Extending a lower bound as orbitals are added: two N–O π bonds of NO⁺ at 1.60 Å

NO⁺, with its nuclei 1.60 Å apart along z. We keep 4 electrons in 7 localized RHF/cc-pVDZ orbitals, and freeze the other 10. Filled in the mean field: 1 = πx(N–O), 2 = πy(N–O). Empty: 3 = πx*(N–O), 4 = πy*(N–O), 5 = outer px(O), 6 = outer py(O), 7 = outer dxy(O). Outer orbitals lie beyond the valence shells.

Let a_p and b_p remove an up and a down electron from orbital p, and E_pq = a_p†a_q + b_p†b_q. Then H = Σ h_pq E_pq + ½ Σ (pq|rs) (E_pq E_rs − δ_qr E_ps) is defined by these rounded integrals, with h_pq = h_qp and (pq|rs) = (qp|rs) = (rs|pq). Any others are set to zero. That can drop small repulsion integrals, apart from their mean field, which we add to h. With that and the rounding, this H is only a model of the active space. Energies are in millihartree.
h11 = −2694, h22 = −2694, h33 = −2060, h44 = −2060, h55 = −1247, h66 = −1247, h77 = −1, h13 = 345, h15 = 385, h24 = 345, h26 = 385, h35 = −269, h46 = −269
(11|11) = 637, (11|22) = 582, (11|33) = 457, (11|44) = 430, (11|55) = 574, (11|66) = 530, (11|77) = 669, (22|22) = 637, (22|33) = 430, (22|44) = 457, (22|55) = 530, (22|66) = 574, (22|77) = 669, (33|33) = 616, (33|44) = 561, (33|55) = 373, (33|66) = 357, (33|77) = 406, (44|44) = 616, (44|55) = 357, (44|66) = 373, (44|77) = 406, (55|55) = 563, (55|66) = 511, (55|77) = 600, (66|66) = 563, (66|77) = 600, (77|77) = 824
(12|12) = 27, (13|13) = 150, (14|14) = 12, (15|15) = 117, (16|16) = 13, (17|17) = 91, (23|23) = 12, (24|24) = 150, (25|25) = 13, (26|26) = 117, (27|27) = 91, (34|34) = 27, (35|35) = 44, (36|36) = 4, (37|37) = 26, (45|45) = 4, (46|46) = 44, (47|47) = 26, (56|56) = 26, (57|57) = 19, (67|67) = 19
(11|13) = −131, (11|15) = −140, (11|24) = −112, (11|26) = −126, (11|35) = 94, (11|46) = 84, (22|13) = −112, (22|15) = −126, (22|24) = −131, (22|26) = −140, (22|35) = 84, (22|46) = 94, (33|13) = 89, (33|15) = −57, (33|24) = 74, (33|26) = −51, (33|35) = 11, (33|46) = 12, (44|13) = 74, (44|15) = −51, (44|24) = 89, (44|26) = −57, (44|35) = 12, (44|46) = 11, (55|13) = −144, (55|15) = −118, (55|24) = −125, (55|26) = −111, (55|35) = 86, (55|46) = 79, (66|13) = −125, (66|15) = −111, (66|24) = −144, (66|26) = −118, (66|35) = 79, (66|46) = 86, (77|13) = −188, (77|15) = −144, (77|24) = −188, (77|26) = −144, (77|35) = 103, (77|46) = 103
(12|14) = −10, (12|16) = −7, (12|23) = −10, (12|25) = −7, (12|34) = 14, (12|36) = 5, (12|45) = 5, (12|56) = 22, (13|15) = 70, (13|24) = 126, (13|26) = 60, (13|35) = −59, (13|46) = −51, (14|16) = 5, (14|23) = 12, (14|25) = 5, (14|34) = 8, (14|36) = −4, (14|45) = −4, (14|56) = −10, (15|24) = 60, (15|26) = 90, (15|35) = −63, (15|46) = −51, (16|23) = 5, (16|25) = 13, (16|34) = −3, (16|36) = −6, (16|45) = −6, (16|56) = −3, (17|37) = −47, (17|57) = −24, (23|25) = 5, (23|34) = 8, (23|36) = −4, (23|45) = −4, (23|56) = −10, (24|26) = 70, (24|35) = −51, (24|46) = −59, (25|34) = −3, (25|36) = −6, (25|45) = −6, (25|56) = −3, (26|35) = −51, (26|46) = −63, (27|47) = −47, (27|67) = −24, (34|56) = 8, (35|46) = 35, (36|45) = 4, (36|56) = 3, (37|57) = 13, (45|56) = 3, (47|67) = 13

We have numbered the empty orbitals roughly in order of falling occupation, from a preliminary diagonalization of the whole active space. We begin with orbitals 1 to 5, dropping every term of H that has another, and then bring back the others one at a time. H, E₀, the operators and the sums over orbitals always refer to the orbitals kept so far.

E₀ is the lowest energy of this finite-basis H for 4 electrons with total spin 0. ⟨H⟩ is linear in the moments γ_pq = ⟨E_pq⟩ and Γ(pq|rs) = ⟨E_pq E_rs⟩ − δ_qr γ_ps, the spin-free one- and two-electron reduced density matrices (RDMs). As H is real, we can take the state to be real, with γ_pq = γ_qp and Γ(pq|rs) = Γ(rs|pq) = Γ(qp|sr). Minimizing ⟨H⟩ over all values of the moments that meet a chosen set of necessary conditions is a semidefinite program, and gives a lower bound (the variational 2-RDM method, or bootstrap).

Our operators are the excitations E_pq, the triplet excitations M_pq = √6 b_p†a_q, the singlet pairs S_pq = b_q a_p + b_p a_q, the triplet pairs T_pq = √6 a_q a_p, the hole pairs S† and T†, and c_p = √2 a_p and c†. The square roots only clear fractions. Averaging a state over all directions of its spin leaves γ and Γ unchanged, so we always do so, for trial states too. Then γ and Γ determine the averages of our operators' products. Normal ordering gives
⟨E_pq†E_rs⟩ = δ_pr γ_qs + Γ(qp|rs)
⟨M_pq†M_rs⟩ = 3δ_pr γ_qs − Γ(qp|rs) − 2Γ(qs|rp)
⟨S_pq†S_rs⟩ = Γ(pr|qs) + Γ(ps|qr)
⟨T_pq†T_rs⟩ = Γ(pr|qs) − Γ(ps|qr)
For holes, add 2δ_pq w_rs + 2δ_rs w_pq − δ_ps w_rq − δ_rq w_ps to each Γ(pq|rs), where w = δ − γ.

The N-representability conditions that we impose are:
- Sum rules, two for the number of electrons and one for the total spin: Σ γ_pp = 4, Σ_r Γ(pq|rr) = 3γ_pq and Σ_r Γ(pr|rq) = 0.
- Box bounds: 0 ≤ γ_pp ≤ 2, 0 ≤ Γ(pp|qq) ≤ 4, and any other γ is within ±1 and Γ within ±2.
- ⟨A†A⟩ ≥ 0 for each single operator A above.
- The square O†O has ⟨O†O⟩ ≥ 0 for every real combination O of the operators in a chosen basis, so that their moment matrix ⟨A†B⟩ is positive semidefinite. It has a block for each type of operator, and the constant 1 counts as type E. Complete blocks give the P (S, T), Q (S†, T†) and G (E, M) conditions.

This H is small enough to diagonalize, so we do that first. To make a trial state, we take the main kets of the exact lowest state, and optimize and round their amplitudes. This trial state, which we don't normalize, gives an upper bound. In its kets, pq creates the singlet pair a_p†b_q† + a_q†b_p†, and pp creates a_p†b_p†.
ψ = 50|11 22⟩ − 11|11 44⟩ − 11|22 33⟩ − 8|13 24⟩ + 6|11 24⟩ + 5|13 44⟩ + 5|24 33⟩ + 4|13 22⟩ − 2|15 22⟩ − 2|22 35⟩ − 2|22 55⟩ + |12 34⟩ − |15 24⟩ − |33 44⟩
Its energy is U ≈ −7387.110, and its correlation energy, counted from its first ket, is 159. The orbitals hold 1.77, 1.77, 0.22, 0.23 and 0.01 electrons. By the gap we mean U minus the lower bound, and by a gain or loss a rise or fall of the lower bound. We also solve with complete blocks beforehand, and use that bound and E₀ to judge our progress and decide when to stop.

We start with the operators that act only within orbitals {2, 4}:
Block E: 1, E22, E24, E42, E44
Block M: M22, M24, M42, M44
Block S: S22, S24, S44
Block S†: S22†, S24†, S44†
Block T: T24
Block T†: T24†
Block c: c2, c4
Block c†: c2†, c4†
The bound is then −16099.

At each step we look for single operators or small groups that would rule out the current minimizer, and shortlist them, mainly by cheap estimates that use ψ. We try each candidate by solving again, and keep the one that raises the bound most per operator. Those that we show or work through are picked afterwards: the winner, and a sample that favours large gains and violations. Choices are made before rounding, and ties or very near ties are broken arbitrarily. Gains, losses and computed bounds follow from the rounded gaps, so a very small gain or loss shows as zero. Moments, matrix entries, weights and other diagnostics are each rounded from unrounded values, so they can disagree in the last digits, or show as zero when small. Numbers are computed in floating point unless they are called proved. Proved bounds are rounded outwards, and the windows between them come from the printed numbers, as do percentages. By the minimizer we mean the optimal moments, taken near their analytic centre if they aren't unique.

The dual solution is a certificate: it writes ⟨H⟩ as the bound plus nonnegative terms, such as weighted squares. A term's slack is its value in ψ, so the slacks add up to the gap and show where the bound, or ψ, falls short. In a tight certificate, an operator's square can therefore have a large weight only if the operator nearly annihilates ψ. A certificate's split into squares isn't unique, so squares that we quote in different places can come from different splits.

Step 1. The gap is 8712. We try 35 candidates, and show 12.
Slack in each block or other part of the certificate, leaving out any that rounds to zero: box bounds 8569, single operators 104, E 34, M 1, S 2, S† 2.
Terms with most slack, taking at most one from each block: 428(2 + Γ(13|33)) has 821; 378(2 + Γ(13|44)) has 685.
(a) The minimizer has Γ(24|33) = −2 (−0.17 in ψ; coefficient 148 in ⟨H⟩, counting every term with this moment), γ33 = 0, γ44 = 0.26, Γ(24|42) = 0.07 and Γ(33|33) = 0. For O = E33 + 0.9 E24,
⟨O†O⟩ = [γ33 + Γ(33|33)] + 0.81[γ44 + Γ(24|42)] + 1.8Γ(24|33) = 0.00 + 0.27 − 3.60 = −3.33, against 0.32 in ψ.
Adding E33 would constrain Γ(24|33) and Γ(33|44), whose box-bound terms have slack 682 + 11 = 693. It gains 743.
(b) The minimizer has Γ(14|43) = −2 (0.09 in ψ; coefficient 16 in ⟨H⟩), Γ(13|44) = −2 (−0.19 in ψ; coefficient 148 in ⟨H⟩), Γ(11|33) = 0, Γ(13|31) = 0 and Γ(44|44) = 0.18. For O = M13 − M44,
⟨O†O⟩ = [3γ33 − 2Γ(11|33) − Γ(13|31)] + [3γ44 − 3Γ(44|44)] + 2[Γ(13|44) + 2Γ(14|43)] = 0.00 + 0.24 − 12.00 = −11.76, against 0.7 in ψ.
Adding M13 would constrain Γ(13|44), Γ(13|42), Γ(13|24), Γ(14|43) and 3 more, whose box-bound terms have slack 685 + 578 + 391 + 75 + 116 = 1845. It gains 306.
(c) The minimizer has Γ(13|42) = −2 (0.29 in ψ; coefficient 252 in ⟨H⟩) and Γ(24|44) = −0.11. For O = E13 + 0.7 E24 + 0.7 E44,
⟨O†O⟩ = [γ33 + Γ(13|31)] + 0.49[γ44 + Γ(24|42)] + 0.49[γ44 + Γ(44|44)] + 1.4Γ(13|42) + 1.4Γ(13|44) + 0.98Γ(24|44) = 0.00 + 0.16 + 0.22 − 2.80 − 2.80 − 0.11 = −5.33, against 0.73 in ψ.
Adding E13 would constrain Γ(13|44), Γ(13|42), Γ(13|24) and Γ(13|22), whose box-bound terms have slack 685 + 578 + 391 + 12 = 1666. It gains 1464.
Gains from other candidates: E13 and E35 → 2424; E55 → 71; M31 → 189; M33 → 93; M35 → 66; S13 → 167; S35 → 44; S13† → 167; S35† → 43.
We keep E13, which moves an electron from πx*(N–O) to πx(N–O).

Step 2. The gap is 7248. We try 36 candidates, and show 11.
(a) The minimizer has Γ(13|33) = −2 (−0.08 in ψ; coefficient 178 in ⟨H⟩), Γ(24|33) = −2 (−0.17 in ψ; coefficient 148 in ⟨H⟩), Γ(13|24) = −1.93 (−0.45 in ψ; coefficient 252 in ⟨H⟩), γ22 = 1.64, γ33 = 1, Γ(13|31) = 1, Γ(24|42) = 0.30 and Γ(33|33) = 0. For O = E33 + 0.8 E13 + 0.8 E42,
⟨O†O⟩ = [γ33 + Γ(33|33)] + 0.64[γ33 + Γ(13|31)] + 0.64[γ22 + Γ(24|42)] + 1.6Γ(13|33) + 1.6Γ(24|33) + 1.28Γ(13|24) = 1.00 + 1.28 + 1.24 − 3.20 − 3.20 − 2.47 = −5.35, against 0.78 in ψ.
Adding E33 would constrain Γ(13|33), Γ(24|33) and Γ(33|44), whose box-bound terms have slack 844 + 682 + 10 = 1536. It gains 1433.
(b) The minimizer has Γ(33|35) = 2 (0.01 in ψ; coefficient 22 in ⟨H⟩) and Γ(24|53) = 2 (0.00 in ψ; coefficient −102 in ⟨H⟩). For A = E35, B = E33 and C = E24,
⟨A†A⟩ = γ55 + Γ(35|53) = 0
⟨A†B⟩ = γ35 + Γ(33|35) = 3, ⟨B†B⟩ = γ33 + Γ(33|33) = 1
⟨A†C⟩ = Γ(24|53) = 2, ⟨B†C⟩ = Γ(24|33) = −2, ⟨C†C⟩ = γ44 + Γ(24|42) = 0.67
So O = A − 0.9B − 0.8C has ⟨O†O⟩ = −10, against 0.2 in ψ.
Adding E33 and E35 would constrain Γ(13|33), Γ(24|33), Γ(33|35), Γ(35|44) and 5 more, whose box-bound terms have slack 844 + 682 + 298 + 286 + 687 = 2797. They gain 2696, and separately they gain 1433 and 960.
(c) The minimizer has Γ(23|54) = 2 (0.00 in ψ; coefficient −8 in ⟨H⟩), Γ(24|53) = 2 (0.00 in ψ; coefficient −102 in ⟨H⟩), γ44 = 0.36, γ55 = 0, Γ(22|44) = 0.30, Γ(33|55) = 0 and Γ(35|53) = 0. For O = M24 + M35,
⟨O†O⟩ = [3γ44 − 2Γ(22|44) − Γ(24|42)] + [3γ55 − 2Γ(33|55) − Γ(35|53)] − 2[2Γ(23|54) + Γ(24|53)] = 0.18 + 0.00 − 12.00 = −11.82, against 0.3 in ψ.
Adding M35 would constrain Γ(35|44), Γ(24|35), Γ(24|53), Γ(23|54) and 3 more, whose box-bound terms have slack 286 + 205 + 204 + 16 + 32 = 743. It gains 66. The new minimizer satisfies this square mainly by moving Γ(23|54) from 2 to −1.00.
Gains from other candidates: M15 → 196; M33 → 93; M51 → 154; M55 → 7; S35 → 44; S11† → 115; S11† and S15† → 288; T13 and T35 → 428.
We keep E33, which counts the electrons in πx*(N–O). The new certificate has E33 in the square of E13 + 0.96 E33 + 0.86 E44 − 0.97 + …, with weight 228.

In tables, O combines the new operators, and perhaps some already in the basis, so that its square has a negative average at the minimizer.

Steps 3 to 21, showing only what we keep:
step | gap | add | O | ⟨O†O⟩ | in ψ | gain
3 | 5815 | E15, E35 | E15 − E35 + E44 | −12 | 0.3 | 2870
4 | 2945 | E31 | E31 + 0.8 E33 + 0.7 E13 | −6.0 | 1.5 | 1186
5 | 1759 | E51 | E35 − 0.7 E51 | −1.9 | 0.89 | 469
6 | 1290 | E11 | E11 + 0.9 E24 + 0.9 E35 − 0.6 E22 | −6.4 | 1.3 | 195
7 | 1095 | M13 | M13 + M22 | −8.0 | 0.71 | 159
8 | 936 | S13† | S13† + S24† | −7.8 | 0.49 | 161
9 | 775 | S11† | S11† − S24† | −7.5 | 0.48 | 114
10 | 661 | S15, S33, S55 | S44 + 0.9 S55 + 0.8 S33 − 0.5 S15 | −23 | 0.4 | 335
11 | 326 | M33 | M24 − M33 | −7.5 | 0.67 | 59
12 | 266.6 | M15 | M15 − M44 | −7.8 | 0.40 | 56.6
13 | 210.0 | M53 | M53 + 0.7 M24 + 0.7 M44 | −10 | 1.3 | 55.4
14 | 154.6 | S35† | S24† − 0.8 S35† | −5.2 | 1.4 | 43.7
15 | 110.9 | S11 | S33 + 0.7 S11 + 0.7 S44 | −0.95 | 1.1 | 17.2
16 | 93.7 | M11 | M11 + M24 | −7.4 | 0.68 | 16.1
17 | 77.6 | S13 | S13 + 0.9 S44 | −0.86 | 0.40 | 12.2
18 | 65.4 | T13 | T13 + T24 | −7.6 | <0.01 | 7.6
19 | 57.8 | M31 | M24 − 0.6 M33 − 0.2 M31 − 0.2 M42 | −0.17 | 0.46 | 5.5
20 | 52.3 | S12†, S25†, S34† | S12† − 0.8 S25† + 0.7 S34† | −1.0 | 0.66 | 12.9
21 | 39.4 | S14† | S12† − 0.7 S14† | −0.16 | 0.048 | 4.7

With 26 operators added, the gap is 34.7. We stop here to keep the program small. We try removing each operator in turn, and drop T24†, c2, c4, c2† and c4†, which add little. The gap is then 34.7.

The sum-of-squares certificate for the conditions that we chose, rounded to rational numbers and verified in exact arithmetic, proves E₀ ≥ −7421.9.

With the trial state, we have proved −7421.9 ≤ E₀ ≤ −7387.1, a window of 34.8, or 22% of ψ's correlation energy. Our earlier diagonalization gave E₀ ≈ −7390.6, so the lower bound is off by 31.3 and the upper by 3.5.

Now bring back orbital 6, outer py(O). That can lower E₀, so the last lower bound need not hold.

As before, we first diagonalize H, solve with complete blocks, and make a trial state:
ψ = 200|11 22⟩ − 45|11 44⟩ − 45|22 33⟩ − 29|13 24⟩ + 22|11 24⟩ + 22|13 22⟩ + 18|13 44⟩ + 18|24 33⟩ − 8|11 46⟩ − 8|22 35⟩ − 6|11 26⟩ − 6|11 66⟩ + 6|12 34⟩ − 6|15 22⟩ − 6|22 55⟩ − 4|15 26⟩ − 4|33 44⟩ + 3|33 46⟩ + 3|33 66⟩ + 3|35 44⟩ + 3|44 55⟩ + 2|12 36⟩ + 2|12 45⟩ − 2|13 26⟩ − 2|13 66⟩ − 2|15 24⟩ − 2|15 46⟩ − 2|24 55⟩ − 2|26 35⟩ + 2|35 46⟩
Its energy is U ≈ −7407.067, and its correlation energy, counted from its first ket, is 179. The orbitals hold 1.77, 1.77, 0.22, 0.22, 0.01 and 0.01 electrons.

With the basis that we have, the bound is −14524.

No operator in the basis acts on the new orbital yet. So for as long as box bounds account for over 30% of the gap, we try whole classes of operators that do, and keep the class that gains most per operator if it closes at least a fifth of the gap. The gap is 7117.
The off-diagonal moments that lower the minimizer's energy most, relative to ψ, are γ26 = −1 (−0.05 in ψ; coefficient 770 in ⟨H⟩), Γ(13|55) = 2 (0.00 in ψ; coefficient −288 in ⟨H⟩), Γ(24|66) = 2 (0.00 in ψ; coefficient −288 in ⟨H⟩) and Γ(22|26) = 2 (−0.05 in ψ; coefficient −280 in ⟨H⟩).
add | gain
E16, E26, E36, E46, E56 | 4914
E16, E26, E36, E46, E56, E61, E62, E63, E64, E65, E66 | 6164
E61, E62, E63, E64, E65 | 4553
M16, M26, M36, M46, M56 | 1702
M16, M26, M36, M46, M56, M61, M62, M63, M64, M65, M66 | 3392
M61, M62, M63, M64, M65 | 1576
S16, S26, S36, S46, S56, S66 | 2223
S16†, S26†, S36†, S46†, S56†, S66† | 2369
T16, T26, T36, T46, T56 | 510
T16†, T26†, T36†, T46†, T56† | 0
We keep E16, E26, E36, E46 and E56.

The gap is 2203.
Terms with most slack: 126(2 − Γ(26|46)) has 252; 117(2 + Γ(26|26)) has 228; 102(2 − Γ(26|35)) has 203.
Off the diagonal, the energy is lowered most by Γ(13|55) = 2 (0.00 in ψ; coefficient −288 in ⟨H⟩), Γ(24|66) = 2 (0.00 in ψ; coefficient −288 in ⟨H⟩), Γ(26|66) = 1.85 (0.00 in ψ; coefficient −236 in ⟨H⟩) and Γ(46|66) = −2.00 (0.00 in ψ; coefficient 172 in ⟨H⟩).
add | gain
E61, E62, E63, E64, E65 | 1068
E61, E62, E63, E64, E65, E66 | 1250
M16, M26, M36, M46, M56 | 451
M16, M26, M36, M46, M56, M61, M62, M63, M64, M65, M66 | 1299
M61, M62, M63, M64, M65 | 262
S16, S26, S36, S46, S56, S66 | 1171
S16†, S26†, S36†, S46†, S56†, S66† | 1098
T16, T26, T36, T46, T56 | 166
T16†, T26†, T36†, T46†, T56† | 1
We keep E61, E62, E63, E64 and E65.

We try the classes once more, but the one that gains most per operator would close less than a fifth of the gap, so we leave it out.

Steps 1 to 4, showing only what we keep:
step | gap | add | O | ⟨O†O⟩ | in ψ | gain
1 | 1135 | E21 | E21 + 0.7 E56 + 0.7 E65 | −5.3 | 0.18 | 248
2 | 887 | E55 | E55 − 0.7 E13 + 0.7 E24 | −5.5 | 0.05 | 181
3 | 706 | E25 | E25 − E36 | −4.0 | 0.01 | 165
4 | 541 | E14 | E14 − E36 | −3.9 | 0.05 | 134

Step 5. The gap is 407. We try 31 candidates, and show 8.
Slack by part: box bounds 332, single operators 4, E 47, M 8, S 7, S† 9.
Terms with most slack: 20(2 − Γ(23|56)) has 40; 20(2 − Γ(23|65)) has 40; 16(2 + Γ(34|56)) has 32.
(a) The minimizer has Γ(16|23) = −2 (0.00 in ψ; coefficient 10 in ⟨H⟩), Γ(23|65) = 2 (0.00 in ψ; coefficient −20 in ⟨H⟩), γ22 = 1.61, γ55 = 0.02, γ66 = 0.02, Γ(16|56) = 0.00, Γ(16|61) = −0.01, Γ(23|32) = −0.13 and Γ(56|65) = 0.00. For O = E32 + 0.9 E16 − 0.9 E65,
⟨O†O⟩ = [γ22 + Γ(23|32)] + 0.81[γ66 + Γ(16|61)] + 0.81[γ55 + Γ(56|65)] + 1.8Γ(16|23) − 1.8Γ(23|65) − 1.62Γ(16|56) = 1.48 + 0.01 + 0.02 − 3.60 − 3.60 + 0.00 = −5.69, against 1.6 in ψ.
Adding E32 would constrain Γ(23|56), Γ(23|65), Γ(16|23), Γ(16|32) and Γ(23|63), whose box-bound terms have slack 40 + 40 + 20 + 20 + 16 = 136. It gains 124.
(b) The minimizer has Γ(16|32) = −2 (0.00 in ψ; coefficient 10 in ⟨H⟩), Γ(23|63) = 2 (0.00 in ψ; coefficient −8 in ⟨H⟩), γ33 = 0.36, Γ(16|63) = 0.00 and Γ(36|63) = 0.00. For O = E23 + 0.7 E16 − 0.7 E36,
⟨O†O⟩ = [γ33 + Γ(23|32)] + 0.49[γ66 + Γ(16|61)] + 0.49[γ66 + Γ(36|63)] + 1.4Γ(16|32) − 1.4Γ(23|63) − 0.98Γ(16|63) = 0.23 + 0.00 + 0.01 − 2.80 − 2.80 + 0.00 = −5.36, against 0.05 in ψ.
Adding E23 would constrain Γ(23|56), Γ(23|65), Γ(16|23), Γ(16|32) and Γ(23|63), whose box-bound terms have slack 40 + 40 + 20 + 20 + 16 = 136. It gains 134.
(c) The minimizer has Γ(16|32) = −2 (0.00 in ψ; coefficient 10 in ⟨H⟩). For A = S13† and B = S26†,
⟨A†A⟩ = 2 − γ11 − γ33 + Γ(11|33) + Γ(13|31) = 0.19
⟨A†B⟩ = Γ(12|36) + Γ(16|32) = −2.06, ⟨B†B⟩ = 2 − γ22 − γ66 + Γ(22|66) + Γ(26|62) = 0.40
So O = A + 0.9B has ⟨O†O⟩ = −3.2, against 0.41 in ψ.
Adding S26† would constrain Γ(23|65) and Γ(16|32), whose box-bound terms have slack 40 + 20 = 60. It gains 47.
Gains from other candidates: E23 and E54 → 236; M46 → 41; M64 → 73; S56† → 38; T35 → 4.
We keep E23, which moves an electron from πx*(N–O) to πy(N–O).

Step 6. The gap is 272.6. We try 30 candidates, and show 12.
Terms with most slack: 16(2 + Γ(34|56)) has 32; 16(2 + Γ(34|65)) has 32.
(a) The minimizer has Γ(16|54) = 2 (0.00 in ψ; coefficient −12 in ⟨H⟩), γ55 = 0.02, γ66 = 0.02, Γ(16|61) = −0.01 and Γ(45|54) = −0.02. For O = E16 − E45,
⟨O†O⟩ = [γ66 + Γ(16|61)] + [γ55 + Γ(45|54)] − 2Γ(16|54) = 0.01 + 0.00 − 4.00 = −3.99, against 0.01 in ψ.
Adding E45 would constrain Γ(16|45), Γ(16|54), Γ(36|54), Γ(36|45) and Γ(45|65), whose box-bound terms have slack 24 + 24 + 16 + 16 + 12 = 92. It gains 108.2.
(b) The minimizer has Γ(45|65) = −2 (0.00 in ψ; coefficient 6 in ⟨H⟩), Γ(44|66) = 0, Γ(46|64) = 0 and Γ(55|55) = 0.01. For O = S46 + S55,
⟨O†O⟩ = [Γ(44|66) + Γ(46|64)] + 2Γ(55|55) + 4Γ(45|65) = 0.00 + 0.02 − 8.00 = −7.98, against 0.01 in ψ.
Adding S46 would constrain Γ(16|54), Γ(16|34) and Γ(45|65), whose box-bound terms have slack 24 + 12 + 12 = 48. It gains 53.7.
(c) The minimizer has Γ(16|45) = 2 (0.00 in ψ; coefficient −12 in ⟨H⟩) and Γ(34|63) = 2 (0.00 in ψ; coefficient 0 in ⟨H⟩). For A = M64, B = M15 and C = M33,
⟨A†A⟩ = 3γ44 − 2Γ(44|66) − Γ(46|64) = 1.01
⟨A†B⟩ = −Γ(15|46) − 2Γ(16|45) = −4.02, ⟨B†B⟩ = 3γ55 − 2Γ(11|55) − Γ(15|51) = 0.05
⟨A†C⟩ = −Γ(33|46) − 2Γ(34|63) = −4.02, ⟨B†C⟩ = −2Γ(13|35) − Γ(15|33) = −0.03, ⟨C†C⟩ = 3γ33 − 3Γ(33|33) = 0.42
So O = A + 0.8B + 0.7C has ⟨O†O⟩ = −11, against 0.8 in ψ.
Adding M64 would constrain Γ(34|65), Γ(16|45), Γ(16|43) and Γ(34|63), whose box-bound terms have slack 32 + 24 + 12 + 12 = 80. It gains 72.5.
Gains from other candidates: E32 → 3.1; E34 → 102.5; E43 → 100.8; E54 → 101.8; M43, M45 and M56 → 35.1; M46 → 41.2; S35 → 3.4; S46† → 40.0; T46 → 13.8.
We keep E45, which moves an electron from outer px(O) to πy*(N–O). Since E45 takes an electron from the nearly empty outer px(O), it nearly annihilates ψ, and its square averages to only 0.0086 there. The new certificate has E45 in the square of E45 + 0.13 E21 − 0.08 E25 − 0.04 E16 + …, with weight 135, and its cross terms with E45 supply all of the coefficient −12 of Γ(16|54) in ⟨H⟩.

Step 7. The gap is 164.4. We try 31 candidates, and show 6.
Off the diagonal, the energy is lowered most by γ13 = −0.08 (0.00 in ψ; coefficient 690 in ⟨H⟩), Γ(34|56) = −2 (0.00 in ψ; coefficient 16 in ⟨H⟩) and Γ(34|65) = −2 (0.00 in ψ; coefficient 16 in ⟨H⟩).
add | O | ⟨O†O⟩ | in ψ | gain
E12 | E36 + 0.5 E12 | −0.15 | 0.034 | 5.1
E34 | E34 − 0.7 E16 + 0.7 E65 | −5.3 | 0.19 | 91.0
E43 | E43 − 0.7 E16 + 0.7 E65 | −5.3 | 0.18 | 91.4
M64 | M13 + M64 | −6.3 | 1.0 | 36.2
S36† | S14† − 0.8 S36† | −1.8 | 1.3 | 11.5
T46 | T46 + 0.9 T13 | −3.0 | <0.01 | 13.8
We keep E43, which moves an electron from πx*(N–O) to πy*(N–O). The new certificate has E43 in the square of E21 + 0.88 E43 + 0.62 E56 + 0.62 E65 + …, with weight 15, and its cross terms with E43 supply all of the coefficient 16 of Γ(34|56) in ⟨H⟩.

If a square averages to −v at the minimizer, forcing it up to zero should raise the bound by about kv²/2, where k is its stiffness. A new operator often gains more than that, since it allows other squares too. One extra solve gives the stiffness of every square: 1/k = gᵀ(∇²Φ)⁻¹g, where g is the gradient of that average with respect to the independent moments, and Φ = −μ Σ log det is the interior-point solver's barrier, summed over the blocks and scalar inequalities, at the central path's point with μ = gap/200. These estimates can be a poor guide, so we leave them out at steps where box bounds account for much of the gap, and out of a step's table, or its set of worked examples, if that has an estimate far above the gap.

Step 8. The gap is 73.0. We try 30 candidates, and show 6.
Terms with most slack: the square of E26 − 0.98 E35 + 0.72 E15 + 0.5 E13 + … with weight 181 has 21.
Off the diagonal, the energy is lowered most by γ13 = −0.07 (0.00 in ψ; coefficient 690 in ⟨H⟩), γ15 = −0.085 (−0.050 in ψ; coefficient 770 in ⟨H⟩), γ46 = 0.07 (0.02 in ψ; coefficient −538 in ⟨H⟩) and Γ(26|35) = 0.21 (0.01 in ψ; coefficient −102 in ⟨H⟩).
add | lowest eigenvector of the enlarged matrix | eigenvalue −v | eigenvector's square in ψ | k | kv²/2 | gain
E53 | 0.9 E26 − 0.4 E53 + 0.1 E55 + 0.1 E35 + … | −0.093 | 0.034 | 870 | 3.8 | 8.8
E54 | 0.7 E54 − 0.7 E23 − 0.3 E43 − 0.06 E61 + … | −2.0 | 0.17 | 7.8 | 16 | 7.0
M26 | 0.8 M26 − 0.4 M13 + 0.3 M44 − 0.2 M11 + … | −0.51 | 0.24 | 27 | 3.5 | 10.8
S23† | 0.8 S12† − 0.5 S23† − 0.4 S14† + 0.1 S34† + … | −0.12 | 0.035 | 350 | 2.5 | 4.0
T26 | 0.8 T26 − 0.5 T24 − 0.09 T13 | −0.073 | 0.0005 | 230 | 0.6 | 2.3
T35 | 0.7 T35 − 0.7 T24 − 0.05 T13 | −3.6 | <0.01 | 1.9 | 12 | 4.4
We keep M26, which moves an electron from outer py(O) to πy(N–O) and flips its spin. To see why M26 and M42 go together, note that M26|11 46⟩ = −M42|11 22⟩. These kets have amplitudes −8 and 200 in ψ, so they cancel in M26 − 0.04 M42. Its square averages to 0.0087 in ψ, against 0.017 for M26 alone. The new certificate has M26 in the square of M26 − 0.13 M11 − 0.12 M33 − 0.08 M22 + …, with weight 113.

Steps 9 to 14, showing only what we keep:
step | gap | add | O | ⟨O†O⟩ | in ψ | gain
9 | 62.2 | E53 | E26 − 0.4 E53 | −0.053 | 0.042 | 8.2
10 | 54.0 | E34 | E25 + 0.9 E34 | −3.1 | 0.15 | 6.1
11 | 47.9 | S33† | S11† − 0.4 S13† + 0.2 S33† | −0.13 | 0.043 | 4.5
12 | 43.4 | S23† | S12† − 0.7 S23† − 0.4 S14† | −0.17 | 0.068 | 4.3
13 | 39.1 | M62 | M26 + 0.8 M15 − 0.1 M42 − 0.1 M62 | −0.072 | 0.055 | 3.4
14 | 35.7 | E54 | E23 − 0.8 E54 | −0.74 | 0.19 | 2.9

With 24 operators added, the gap is 32.8. We stop here to keep the program small. We try removing each operator in turn, and drop M22, M44, M53, S25†, T13 and T24, which add little. The gap is then 33.9.

The sum-of-squares certificate for the conditions that we chose, rounded to rational numbers and verified in exact arithmetic, proves E₀ ≥ −7441.1.

With the trial state, we have proved −7441.1 ≤ E₀ ≤ −7407.0, a window of 34.1, or 19% of ψ's correlation energy. Our earlier diagonalization gave E₀ ≈ −7408.6, so the lower bound is off by 32.5 and the upper by 1.6.

Now bring back orbital 7, outer dxy(O).

As before, we first diagonalize H, solve with complete blocks, and make a trial state:
ψ = 100|11 22⟩ − 22|11 44⟩ − 22|22 33⟩ − 15|13 24⟩ + 11|11 24⟩ + 11|13 22⟩ + 9|13 44⟩ + 9|24 33⟩ − 4|11 46⟩ − 4|22 35⟩ − 3|11 26⟩ − 3|11 66⟩ + 3|12 34⟩ − 3|15 22⟩ − 3|22 55⟩ − 2|13 26⟩ − 2|15 24⟩ − 2|15 26⟩ − 2|33 44⟩ + 2|33 66⟩ + 2|44 55⟩ − |11 77⟩ − |13 66⟩ − |15 46⟩ − |22 77⟩ − |24 55⟩ − |26 35⟩ + |33 46⟩ + |35 44⟩ + |35 46⟩
Its energy is U ≈ −7407.649, and its correlation energy, counted from its first ket, is 180. The orbitals hold 1.77, 1.77, 0.22, 0.22, 0.01, 0.01 and 0.00 electrons.

With the basis that we have, the bound is −9800.

The gap is 2392.
Slack by part: box bounds 2190, single operators 3, E 104, M 32, S 30, S† 33.
Off the diagonal, the energy is lowered most by Γ(13|77) = 2 (0.00 in ψ; coefficient −376 in ⟨H⟩), Γ(24|77) = 2 (0.00 in ψ; coefficient −376 in ⟨H⟩), Γ(15|77) = 2 (0.00 in ψ; coefficient −288 in ⟨H⟩) and Γ(26|77) = 2 (0.00 in ψ; coefficient −288 in ⟨H⟩).
add | gain
E17, E27, E37, E47, E57, E67 | 454
E17, E27, E37, E47, E57, E67, E71, E72, E73, E74, E75, E76, E77 | 2346
E71, E72, E73, E74, E75, E76 | 259
M17, M27, M37, M47, M57, M67 | 1115
M17, M27, M37, M47, M57, M67, M71, M72, M73, M74, M75, M76, M77 | 2346
M71, M72, M73, M74, M75, M76 | 833
S17, S27, S37, S47, S57, S67, S77 | 2099
S17†, S27†, S37†, S47†, S57†, S67†, S77† | 1686
T17, T27, T37, T47, T57, T67 | 231
T17†, T27†, T37†, T47†, T57†, T67† | 0
We keep S17, S27, S37, S47, S57, S67 and S77.

The gap is 293.2.
Off the diagonal, the energy is lowered most by Γ(24|66) = 0.43 (0.00 in ψ; coefficient −288 in ⟨H⟩), Γ(27|67) = 2 (0.00 in ψ; coefficient −48 in ⟨H⟩) and Γ(15|77) = 0.32 (0.00 in ψ; coefficient −288 in ⟨H⟩).
add | gain
E17, E27, E37, E47, E57, E67 | 19.6
E17, E27, E37, E47, E57, E67, E71, E72, E73, E74, E75, E76, E77 | 257.7
E71, E72, E73, E74, E75, E76 | 9.8
M17, M27, M37, M47, M57, M67 | 19.3
M17, M27, M37, M47, M57, M67, M71, M72, M73, M74, M75, M76, M77 | 257.6
M71, M72, M73, M74, M75, M76 | 6.0
S17†, S27†, S37†, S47†, S57†, S67†, S77† | 24.5
T17, T27, T37, T47, T57, T67 | 19.7
T17†, T27†, T37†, T47†, T57†, T67† | 0.0
We keep E17, E27, E37, E47, E57, E67, E71, E72, E73, E74, E75, E76 and E77.

Step 1. The gap is 35.5. We try 31 candidates, and show 11.
Terms with most slack: the square of E26 + 0.92 E15 + 0.71 E44 + 0.71 E33 + … with weight 203 has 8; the square of M15 + 0.26 M26 − 0.06 M62 + 0.06 M33 + … with weight 92 has 2.6.
(a) The minimizer has Γ(15|15) = −0.12 (−0.06 in ψ; coefficient 117 in ⟨H⟩) and Γ(16|25) = −0.07 (0.04 in ψ; coefficient 26 in ⟨H⟩). For A = M15, B = M51 and C = M62,
⟨A†A⟩ = 3γ55 − 2Γ(11|55) − Γ(15|51) = 0.022
⟨A†B⟩ = −3Γ(15|15) = 0.37, ⟨B†B⟩ = 3γ11 − 2Γ(11|55) − Γ(15|51) = 5.15
⟨A†C⟩ = −Γ(15|26) − 2Γ(16|25) = 0.25, ⟨B†C⟩ = −2Γ(12|65) − Γ(15|62) = 0.03, ⟨C†C⟩ = 3γ22 − 2Γ(22|66) − Γ(26|62) = 5.11
So O = A − 0.07B − 0.05C has ⟨O†O⟩ = −0.017, against 0.032 in ψ.
Adding M51 would give the enlarged matrix the lowest eigenvalue −0.045, whose eigenvector's square has stiffness 900, which suggests a gain of 0.9. It gains 2.7.
(b) The minimizer has Γ(22|24) = 0.15 (0.08 in ψ; coefficient −262 in ⟨H⟩) and Γ(22|22) = 1.58 (1.65 in ψ). For A = S22†, B = S24†, C = S44† and D = S66†,
⟨A†A⟩ = 4 − 4γ22 + 2Γ(22|22) = 0.3177
⟨A†B⟩ = −2γ24 + 2Γ(22|24) = 0.2161, ⟨B†B⟩ = 2 − γ22 − γ44 + Γ(22|44) + Γ(24|42) = 0.237
⟨A†C⟩ = 2Γ(24|24) = −0.840, ⟨B†C⟩ = −2γ24 + 2Γ(24|44) = −0.300, ⟨C†C⟩ = 4 − 4γ44 + 2Γ(44|44) = 3.16
⟨A†D⟩ = 2Γ(26|26) = −0.191, ⟨B†D⟩ = 2Γ(26|46) = 0.025, ⟨C†D⟩ = 2Γ(46|46) = −0.09, ⟨D†D⟩ = 4 − 4γ66 + 2Γ(66|66) = 3.93
So O = A − 0.6B + 0.2C + 0.06D has ⟨O†O⟩ = −0.0066, against 0.039 in ψ.
Adding S66† would give eigenvalue −0.020 and stiffness 2300, so we expect 0.5. It gains 0.9.
Gains from other candidates: E12 → 1.9; M16 and M41 → 0.3; M35 → 0.1; S26 → 1.3; S66 → 2.1; S46† → 2.2; S55† → 0.9; T15 and T26 → 1.2; T16 and T25 → 2.2.
We keep M51, which moves an electron from πx(N–O) to outer px(O) and flips its spin. Note that M15|22 55⟩ = −M51|11 22⟩. These kets have amplitudes −3 and 100 in ψ, so they cancel in M15 − 0.03 M51. Its square averages to 0.011 in ψ, against 0.016 for M15 alone. The new certificate has M51 in the square of M15 + 0.41 M26 − 0.06 M51 + 0.05 M11 + …, with weight 96, and its cross terms with M51 supply 36 of the coefficient 117 of Γ(15|15) in ⟨H⟩.

Step 2. The gap is 32.8. We try 31 candidates, and show 12.
Slack by part: single operators 0.5, E 21.7, M 3.2, S 3.4, S† 4.0.
(a) The minimizer has Γ(14|16) = −0.29 (0.00 in ψ; coefficient 10 in ⟨H⟩), Γ(11|11) = 1.56, Γ(44|66) = 0.01 and Γ(46|64) = 0.01. For O = S46 + 0.2 S11,
⟨O†O⟩ = [Γ(44|66) + Γ(46|64)] + 0.08Γ(11|11) + 0.8Γ(14|16) = 0.020 + 0.125 − 0.232 = −0.087, against 0.14 in ψ.
Adding S46 would give eigenvalue −0.13 and stiffness 47, so we expect 0.4. It gains 1.1.
(b) The minimizer has Γ(14|16) = −0.29 (0.00 in ψ; coefficient 10 in ⟨H⟩) and Γ(11|11) = 1.56 (1.65 in ψ). For A = S11†, B = S13†, C = S46† and D = S33†,
⟨A†A⟩ = 4 − 4γ11 + 2Γ(11|11) = 0.27
⟨A†B⟩ = −2γ13 + 2Γ(11|13) = 0.17, ⟨B†B⟩ = 2 − γ11 − γ33 + Γ(11|33) + Γ(13|31) = 0.23
⟨A†C⟩ = 2Γ(14|16) = −0.58, ⟨B†C⟩ = Γ(14|36) + Γ(16|34) = 0.04, ⟨C†C⟩ = 2 − γ44 − γ66 + Γ(44|66) + Γ(46|64) = 1.71
⟨A†D⟩ = 2Γ(13|13) = −0.74, ⟨B†D⟩ = −2γ13 + 2Γ(13|33) = −0.13, ⟨C†D⟩ = 2Γ(34|36) = 0.05, ⟨D†D⟩ = 4 − 4γ33 + 2Γ(33|33) = 3.31
So O = A − 0.4B + 0.3C + 0.2D has ⟨O†O⟩ = −0.17, against 0.20 in ψ.
Adding S46† would give eigenvalue −0.15 and stiffness 45, so we expect 0.5. It gains 2.3.
(c) The minimizer has Γ(12|56) = −0.042 (0.00 in ψ; coefficient 44 in ⟨H⟩), Γ(11|55) = 0.01, Γ(15|51) = 0.01, Γ(16|52) = 0.001, Γ(22|66) = 0.00 and Γ(26|62) = 0.00. For O = T15 + T26,
⟨O†O⟩ = [Γ(11|55) − Γ(15|51)] + [Γ(22|66) − Γ(26|62)] + 2[Γ(12|56) − Γ(16|52)] = 0.000 + 0.000 − 0.086 = −0.086, against 0 in ψ.
Adding T15 and T26 would give eigenvalue −0.043 and stiffness 920, so we expect 0.9. They gain 1.0.
Gains from other candidates: E12 → 1.5; E41 → 1.5; E52 → 0.3; M44 → 0.4; S35 → 0.5; S66 → 2.0; S45† → 0.6; S56† → 0.7; T16 and T25 → 1.4.
We keep S46†, which puts a singlet pair into πy*(N–O) and outer py(O). The new certificate has S46† in the square of S22† − 0.71 S24† + 0.53 S11† + 0.12 S46† + …, with weight 37, and its cross terms with S46† supply 9.3 of the coefficient 10 of Γ(14|16) in ⟨H⟩.

Steps 3 to 12, showing only what we keep:
step | gap | add | O | ⟨O†O⟩ | in ψ | gain
3 | 30.5 | S66 | S66 + 0.6 S44 + 0.2 S22 | −0.12 | 0.035 | 2.1
4 | 28.43 | S26 | S26 + 0.5 S44 + 0.2 S22 | −0.047 | 0.039 | 1.70
5 | 26.73 | E12 | E34 + E43 + 0.9 E12 + 0.9 E21 | −0.16 | 0.021 | 1.11
6 | 25.62 | T16, T25 | T16 + 0.9 T25 | −0.041 | 0.0043 | 1.61
7 | 24.01 | S45† | S12† − 0.3 S14† − 0.3 S23† + 0.2 S34† + 0.1 S45† | −0.010 | 0.023 | 0.54
8 | 23.47 | S56† | S12† − 0.3 S14† − 0.3 S23† + 0.2 S34† + 0.07 S56† + 0.05 S45† | −0.0069 | 0.019 | 0.53
9 | 22.94 | S36† | S12† − 0.3 S14† − 0.3 S23† + 0.17 S34† + 0.08 S36† + 0.05 S56† | −0.0051 | 0.016 | 0.50
10 | 22.44 | S46 | S46 − 0.4 S13 − 0.4 S33 | −0.047 | 0.021 | 0.51
11 | 21.93 | S55† | S11† − 0.7 S13† + 0.2 S33† + 0.1 S35† + 0.05 S55† + 0.04 S46† | −0.0058 | 0.029 | 0.45
12 | 21.48 | S35 | S35 − 0.4 S24 − 0.3 S44 | −0.034 | 0.020 | 0.37

With 33 operators added, the gap is 21.11. We stop here, and accept this gap against the 12.07 that complete blocks would leave. We try removing each operator in turn, and drop 14 that add little. We keep these, with a gap of 22.19:
Block E: all but E27, E32, E41, E52, E61, E66, E71, E72, E73, E74, E75 and E76
Block M: M11, M13, M15, M26, M33, M42, M51, M62
Block S: all but S12, S14, S16, S17, S23, S25, S34, S36, S37, S45, S56, S57 and S67
Block S†: all but S15†, S16†, S17†, S25†, S26†, S27†, S37†, S47†, S57†, S66†, S67† and S77†
Block T: T16, T25

The sum-of-squares certificate for the conditions that we chose, rounded to rational numbers and verified in exact arithmetic, proves E₀ ≥ −7429.84. These are some of its main squares:
weight | operator | slack
484 | E15 + 0.38 E26 − 0.15 E35 + 0.16 + … | 2.3
401 | E26 + 0.14 E44 + 0.13 E33 − 0.17 + … | 1.4
174 | E44 + 0.91 E33 + 0.75 E24 − 1.26 + … | 4.1
43 | S22† − 0.68 S24† + 0.2 S44† − 0.12 S13† + … | 1.4
41 | S11† − 0.67 S13† + 0.19 S33† + 0.11 S35† + … | 1.0
Since E15 takes an electron from the nearly empty outer px(O), it nearly annihilates ψ, and its square averages to only 0.014 there.

With the trial state, we have proved −7429.84 ≤ E₀ ≤ −7407.64, a window of 22.20, or 12% of ψ's correlation energy. Our earlier diagonalization gave E₀ ≈ −7410.67, so the lower bound is off by 19.17 and the upper by 3.03.

Here is a summary, with the gaps that complete blocks would leave, alone and with the T1 and T2 conditions (⟨O†O + OO†⟩ ≥ 0 for every cubic O):
orbitals | operators kept | gap | with P, Q and G | with T1 and T2 too
5 | 42 | 34.7 | 10.12 | 4.90
6 | 60 | 33.9 | 10.65 | 2.866
7 | 79 | 22.19 | 12.07 | 4.31